Low levels of a Green–Sellin–Zachor potential, bounded by tangent power laws

In the continuum in three dimensions, H = −½∇² + V(r) in atomic units, with V(r) = −(1 + 12/(1 + 1.5(e^(2r) − 1)))/r. A level (n,ℓ) has n radial nodes and angular momentum ℓ. Bound (0,0), (0,1), (1,0), (0,2), (1,1), (0,3), (2,0) and (2,1), with errors relative to each level's binding energy.

Bounds are rounded outwards (lower ones down, upper ones up). Errors and gaps come from the printed numbers.

Here V′ = (1/r + 24/(r(3e^(2r) − 1)) + 144e^(2r)/(3e^(2r) − 1)²)/r is positive, and V″ = −2/r³ + 288(r − 1)e^(2r)/(r²(3e^(2r) − 1)²) − 48/(r³(3e^(2r) − 1)) − 1728e^(4r)/(r(3e^(2r) − 1)³). If V is a convex function of h(r), each tangent c + a h lies below V and bounds every level from below, by min–max. Concavity gives upper bounds. Any contact radius t is valid. The tables round the best t, and give the tangent's a and c, the level in the potential a h, and the bound that results. Errors are measured from the middle of the node count's intervals, in the last table.

For h = −1/r, rV″ + 2V′ = 288(1 − 6e^(2r)/(3e^(2r) − 1))e^(2r)/(3e^(2r) − 1)² is negative, so V is concave in h. Then a = 1 + 24/(3e^(2t) − 1) + 144t e^(2t)/(3e^(2t) − 1)² and c = 144e^(2t)/(3e^(2t) − 1)². The Coulomb levels give E ≤ c − 0.5a²/N², with N = n + ℓ + 1. This is best where t³V′ = t(1 + 24/(3e^(2t) − 1) + 144t e^(2t)/(3e^(2t) − 1)²) equals N².
level | N | t | a | c | level of a h | upper | error
(0,0) | 1 | 0.079 | 12.657 | 26.69 | −80.10 | −53.4 | 3.2%
(0,1) | 2 | 0.47 | 8.476 | 8.261 | −8.980 | −0.71 | 65%
(1,0) | 2 | 0.47 | 8.476 | 8.261 | −8.980 | −0.71 | 79%
(0,2) | 3 | 9 | 1.0000 | 2×10⁻⁷ | −0.055556 | −0.05555 | 0.51%
(1,1) | 3 | 9 | 1.000 | 2×10⁻⁷ | −0.0556 | −0.055 | 55%
(0,3) | 4 | 16 | 1.000000 | 2×10⁻¹³ | −0.03125000 | −0.0312499 | 0.0046%
(2,0) | 3 | 9 | 1.000 | 2×10⁻⁷ | −0.0556 | −0.055 | 76%
(2,1) | 4 | 16 | 1.000 | 2×10⁻¹³ | −0.03125 | −0.0312 | 43%

From below, V ≥ −13/r gives E ≥ −84.5/N²: −84.5 for (0,0), −21.2 for (0,1), −21.2 for (1,0), −9.39 for (0,2), −9.39 for (1,1), −5.29 for (0,3), −9.39 for (2,0) and −5.29 for (2,1).

A validated node count gives the true levels. They are shown with the gap between the best bounds above, the uncertified mean radius, and the local power 1 + rV″/V′ there:
level | E between | envelope gap | ⟨r⟩ | power
(0,0) | −55.16 and −55.15 | 56% | 0.120 | −1.09
(0,1) | −2.041 and −2.040 | 1000% | 0.618 | −1.75
(1,0) | −3.418 and −3.417 | 600% | 0.637 | −1.77
(0,2) | −0.055834 and −0.055833 | 16700% | 10.4 | −1.00
(1,1) | −0.1225 and −0.1224 | 7620% | 5.18 | −1.03
(0,3) | −0.03125133 and −0.03125132 | 16800% | 18.0 | −1.00
(2,0) | −0.2300 and −0.2299 | 4060% | 3.36 | −1.41
(2,1) | −0.05452 and −0.05451 | 9650% | 12.8 | −1.00

Of the seven steps between these levels in order of energy, the envelopes prove (0,0) < (1,0). Concavity in −1/r itself (Baumgartner–Grosse–Martin) puts (1,0) below (0,1), (1,1) below (0,2) and (2,0) below (1,1), in fact by 1.4, 0.067 and 0.11.